Two-sided Dirac bounds for a quark with scalar confinement

In the continuum in two dimensions (ħ = c = 1, unit mass), the radial Dirac equations are G′ + κG/r = (1 + S + E − V)F and F′ − κF/r = (1 + S − E + V)G, with V = −0.8/√(r² + 1) and S = 0.05 ln(1 + r). Bound the lowest level above −1 for κ = −1/2, κ = −3/2 and κ = 1/2. Errors are relative to E.

Bounds are rounded outwards (lower ones down, upper ones up). Errors come from the printed numbers.

Eliminating F shows that Q = ∫[(G′ + κG/r)²/(1 + S + E − V) + (1 + S − E + V)G²] dr vanishes on an eigenfunction. Its denominator is positive for E > −1, as V ≤ S. Completing the square with any guess y(r) for −F/G gives Q ≥ ∫(1 + y²)(L − E)G² dr, where L = V + ((1 + S)(1 − y²) + y′ − 2κy/r)/(1 + y²). So E ≥ inf L. Since Q falls as E rises, any G with Q < 0 at a trial energy puts a level below it (Talman's minimax). Averages are taken in G². From a simple start, and with coefficients from convex optimization, each step adds the term that does best and can be rounded and proved in interval arithmetic, with near ties going to the shorter formula. A few of the others, picked by rank, are compared with it, using unrounded and uncertified optima. The tables give L at a few radii, the lower bound's error, and the time to round and prove it. Errors are measured from the middle of a validated node count's interval.

Take κ = −1/2.
1. With y = 0.3, L = V + (0.91(1 + S) + 0.3/r)/1.09 ≥ 0.572, tightest at r ≈ 0.94.
2. Adding r/√(4 + r²) removes 91% of the error. That gain would be 97% as large with e^(−r) and 55% with r/(0.04 + r²). With y = 0.05 + 0.374r/√(4 + r²), y′ + y/r = 0.05/r + 0.374(8 + r²)/(4 + r²)^(3/2) and L ≥ 0.704, tightest at r ≈ 0.64 and 3.2.
3. Adding r/(1 + r²) removes 86% of the error. That gain would be 99% as large with r/√(1 + r²) and 34% with e^(−5r). The constant drops out. With y = 0.3907r/√(4 + r²) + 0.0626r/(1 + r²), y′ + y/r = 0.3907(8 + r²)/(4 + r²)^(3/2) + 0.1252/(1 + r²)² and L ≥ 0.7158, tightest at r ≈ 0, 0.77 and 2.3.
A node count gives 0.7176536 < E < 0.7176537.
step | L(0.2) | L(0.67) | L(1.5) | L(2.6) | L(5) | error | time
1 | 1.434 | 0.602 | 0.613 | 0.707 | 0.808 | 20% | 20 ms
2 | 0.825 | 0.704 | 0.715 | 0.706 | 0.713 | 1.9% | 70 ms
3 | 0.7207 | 0.7161 | 0.7172 | 0.7163 | 0.7368 | 0.26% | 0.2 s
G = √r e^(−0.55r) has ⟨V + S⟩ ≈ −0.40631 and ⟨0.55²/(1.731 + S − V)⟩ ≈ 0.13625, whose sum is below −0.269, so E ≤ 0.731 (1.9%). G = √r e^(−0.759√(r² + 1.44)) has ⟨V + S⟩ ≈ −0.42743233 and ⟨(0.759r/√(1.44 + r²))²/(1.717703 + S − V)⟩ ≈ 0.14513502, whose sum is below −0.282297, so E ≤ 0.717703 (0.0069%). The Schrödinger equation gives about 0.72761, rest mass included, which these bounds exclude even without the node count.

Take κ = −3/2.
1. With y = 0.26, L = V + (0.9324(1 + S) + 0.78/r)/1.0676 ≥ 0.923, tightest at r ≈ 2.6.
2. Adding r/(1 + r) removes 93% of the error. That gain would be 96% as large with r/(0.25 + r²). The constant drops out. With y = 0.3204r/(1 + r), y′ + 3y/r = 0.3204(4 + 3r)/(1 + r)² and L ≥ 0.9454, tightest at r ≈ 2.2 and 5.1.
3. Adding r e^(−2r) removes 72% of the error. That gain would be 57% as large with r/√(4 + r²). With y = 0.3174r/(1 + r) − 0.078r e^(−2r), y′ + 3y/r = 0.3174(4 + 3r)/(1 + r)² + 0.156(r − 2)e^(−2r) and L ≥ 0.94657, tightest at r ≈ 1.3 and 3.7.
A node count gives 0.9470265 < E < 0.9470266.
step | L(0.8) | L(1.9) | L(3.4) | L(5.3) | L(9) | error | time
1 | 1.188 | 0.932 | 0.927 | 0.943 | 0.967 | 2.5% | 20 ms
2 | 0.9841 | 0.9457 | 0.9457 | 0.9455 | 0.9473 | 0.17% | 70 ms
3 | 0.95087 | 0.94701 | 0.94659 | 0.94692 | 0.94949 | 0.048% | 0.1 s
G = r^(3/2) e^(−0.54r) has ⟨V + S⟩ ≈ −0.179862 and ⟨0.54²/(1.9486 + S − V)⟩ ≈ 0.128370, whose sum is below −0.0514, so E ≤ 0.9486 (0.17%). G = r^(3/2) e^(−0.589√(r² + 1.44)) has ⟨V + S⟩ ≈ −0.18207007 and ⟨(0.589r/√(1.44 + r²))²/(1.947094 + S − V)⟩ ≈ 0.12916316, whose sum is below −0.052906, so E ≤ 0.947094 (0.0071%).

Take κ = 1/2.
1. With y = −0.74/r + 0.2, y′ − y/r = 1.48/r² − 0.2/r and L ≥ 0.899, tightest at r ≈ 0 and 2.2.
2. Adding 1/(2 + r) removes 96% of the error. That gain would be 99.9% as large with r/(1 + r). With y = −0.7319/r + 0.343 − 0.666/(2 + r), y′ − y/r = 1.4638/r² − 0.343/r + 1.332(1 + r)/(r(2 + r)²) and L ≥ 0.9322, tightest at r ≈ 1.9 and 7.4.
3. Adding r/(4 + r²) removes 96% of the error. That gain would be 99% as large with r e^(−2r). With y = −0.7253/r + 0.3408 − 0.7228/(2 + r) + 0.0447r/(4 + r²), y′ − y/r = 1.4506/r² − 0.3408/r + 1.4456(1 + r)/(r(2 + r)²) − 0.0894r²/(4 + r²)² and L ≥ 0.933421, tightest at r ≈ 2.0 and 5.1.
A node count gives 0.9334764 < E < 0.9334765.
step | L(0.5) | L(1.6) | L(3) | L(4.9) | L(8) | error | time
1 | 1.130 | 0.913 | 0.909 | 0.944 | 0.983 | 3.7% | 0.1 s
2 | 0.9483 | 0.9326 | 0.9331 | 0.9329 | 0.9324 | 0.14% | 0.2 s
3 | 0.933532 | 0.933429 | 0.933451 | 0.933423 | 0.933868 | 0.0059% | 0.5 s
G = r^(3/2) e^(−0.58r) has ⟨V + S⟩ ≈ −0.197668 and ⟨(2/r − 0.58)²/(1.9347 + S − V)⟩ ≈ 0.132343, whose sum is below −0.0653, so E ≤ 0.9347 (0.13%). G = r^(3/2) e^(−0.638√(r² + 1.44)) has ⟨V + S⟩ ≈ −0.19982031 and ⟨(2/r − 0.638r/√(1.44 + r²))²/(1.933509 + S − V)⟩ ≈ 0.13332888, whose sum is below −0.066491, so E ≤ 0.933509 (0.0035%).

Without the node counts, the best bounds above put E(−3/2) − E(−1/2) between 0.2288 and 0.2313, and E(1/2) − E(−3/2) between −0.01368 and −0.01306, which fixes the sign of this spin–orbit splitting.